Zero-range trimers of one atom each of ⁴¹K, ⁴⁰K and ²³Na

One atom each of ⁴¹K, ⁴⁰K and ²³Na are at rest in the continuum, with orbital angular momentum L = 0. Units are such that ħ²/2m = 23/41, 23/40 and 1. The ⁴¹K–⁴⁰K, ⁴¹K–²³Na and ⁴⁰K–²³Na pairs have zero-range s-wave forces, which act only while the third particle's wave number q is below Λ = 1. The scattering length is a₁ = −20, −100, −3000, ∞, 1000, 200 or 20 for the first, with a₂ = −50 and a₃ = −10. Enclose the trimers' energies E = −B.

Bounds and ranges are rounded outwards (lower ends down, upper ends up), with λ and each entry of Schur's maximum rounded up. Percentage excesses come from the printed bounds.

Counting levels. Below the dimer threshold, the number of levels under −B equals the number of eigenvalues above 1 of the Skorniakov–Ter-Martirosian kernel K(q, q′) on 0 < q < Λ (Birman–Schwinger). With k = ħ²/2m, a pair ij and its spectator l have kinetic energy κp² + νq², where κ = kᵢ + kⱼ and ν = kₗ + kᵢkⱼ/κ, and d(q) is the pair's inverse scattering amplitude. Passing a particle k from a pair κ to a pair κ′ contributes w/(π sin φ) times the Legendre function Q₀(z) = artanh(1/z), where sin φ = k/√(κκ′) and w counts the exchanges:
⁴¹K–⁴⁰K has κ ≈ 1.136 and ν = 104/81, so d₁(q) = √(1.130q² + 0.8803B) − 1/a₁;
⁴¹K–²³Na has κ = 64/41 and ν ≈ 0.9344, so d₂(q) = √(0.5986q² + (41/64)B) − 1/a₂;
⁴⁰K–²³Na has κ = 63/40 and ν ≈ 0.9261, so d₃(q) = √(0.5880q² + (40/63)B) − 1/a₃;
w = 1 and sin φ ≈ 0.4213 give K₁₂ ≈ 0.7556 Q₀[((64/41)q² + 1.136q′² + B)/((46/41)qq′)]/√(d₁(q) d₂(q′));
w = 1 and sin φ ≈ 0.4299 give K₁₃ ≈ 0.7405 Q₀[((63/40)q² + 1.136q′² + B)/((23/20)qq′)]/√(d₁(q) d₃(q′));
w = 1 and sin φ ≈ 0.6378 give K₂₃ ≈ 0.4991 Q₀[((63/40)q² + (64/41)q′² + B)/(2qq′)]/√(d₂(q) d₃(q′)).
K is symmetric, and its other blocks vanish. These decimals are rounded, and everything is calculated from the unrounded κ, ν and sin φ.

Scale invariance. At B = 1/a = 0 and without the cut-off, each block multiplies q^(is − 1/2) by 2w sinh(φs)/[s sin 2φ cosh(πs/2)], with q measured in units of √κ. At s = 0 these form the matrix [0, 1.1381, 1.1449; 1.1381, 0, 1.4079; 1.1449, 1.4079, 0], whose top eigenvalue is at most λ = 2.466. It falls to 1 at s₀ ∈ [1.02474, 1.02475], so when every a is infinite there is an Efimov tower, with energy ratios tending to exp(2π/s₀) ≈ 460.1. Since Q₀ is positive and falls as B grows, Schur's test rules out levels below −B if d(q) ≥ λq√(ν/κ) for all q < Λ. Take a₁ = −20. The worst q is Λ, so B ≤ max of κ(λΛ√(ν/κ) + 1/a)² − νΛ², that is of 6.23, 4.63 and 4.13.

Sharper tests. A trace of K² or K⁴ below 1 also excludes levels. For two-sided bounds, K is interpolated at n Gauss points on each of about 6 panels (more at shallower depths). Analyticity bounds the error in the Hilbert–Schmidt norm by a δ ∝ 3⁻ⁿ, and no eigenvalue moves by more. For the lowest level:
test | B ≥ | B ≤ | its excess over the best lower bound | time
Schur's test | – | 6.23 | 28003% | <0.01 s
tr K² < 1 | – | 0.0701 | 216% | 0.1 s
tr K⁴ < 1 | – | 0.0277 | 25% | 0.2 s
n = 7, δ ≈ 0.11 | 0.0059 | 0.055 | 148% | 0.2 s
n = 10, δ ≈ 0.0042 | 0.0213 | 0.0231 | 4.2% | 0.2 s
n = 14, δ ≈ 5.2×10⁻⁵ | 0.022157 | 0.022179 | 0.048% | 0.3 s
n = 19, δ ≈ 2.2×10⁻⁷ | 0.02216830 | 0.02216848 | 0.00081% | 0.4 s
At that level K's largest eigenvalues in size are about 1.000, −0.570, −0.430, 0.238 and −0.141; all but the 1 are slack in the traces. The leading eigenvector is 30% ⁴¹K–⁴⁰K, 36% ⁴¹K–²³Na and 34% ⁴⁰K–²³Na. As the depth below threshold shrinks, the three highest eigenvalues rise (uncertified; the trace runs over all, unrounded):
depth | first | second | third | tr K²
2 | 0.1216 | 0.00187 | 3.9×10⁻⁵ | 0.02234
0.2 | 0.5732 | 0.0609 | 0.00715 | 0.5017
0.02 | 1.015 | 0.2471 | 0.0601 | 1.653
0.002 | 1.218 | 0.4304 | 0.1503 | 2.564
0.0002 | 1.274 | 0.5204 | 0.2202 | 2.958
2×10⁻⁶ | 1.284 | 0.5468 | 0.2540 | 3.085
2×10⁻⁸ | 1.284 | 0.5472 | 0.2549 | 3.089

The spectrum, with n = 19 (14 for the last column) and up to five levels. Depths are measured from the threshold.
a₁ | threshold B | depths of the levels | any other is shallower than
−20 | 0 | [0.02216, 0.02217] | 1×10⁻⁹
−100 | 0 | [0.02692, 0.02693] | 1×10⁻⁹
−3000 | 0 | [0.02819, 0.02820] | 1×10⁻⁹
∞ | 0 | [0.02824, 0.02825] | 1×10⁻⁹
1000 | 1.136×10⁻⁶ | [0.02837, 0.02838] | 1×10⁻⁹
200 | 2.840×10⁻⁵ | [0.02889, 0.02890] | 3×10⁻⁹
20 | 0.002840 | [0.03294, 0.03295] | 3×10⁻⁷
At a₁ = −20, −100 and −3000 the trimer is Borromean, as no pair binds.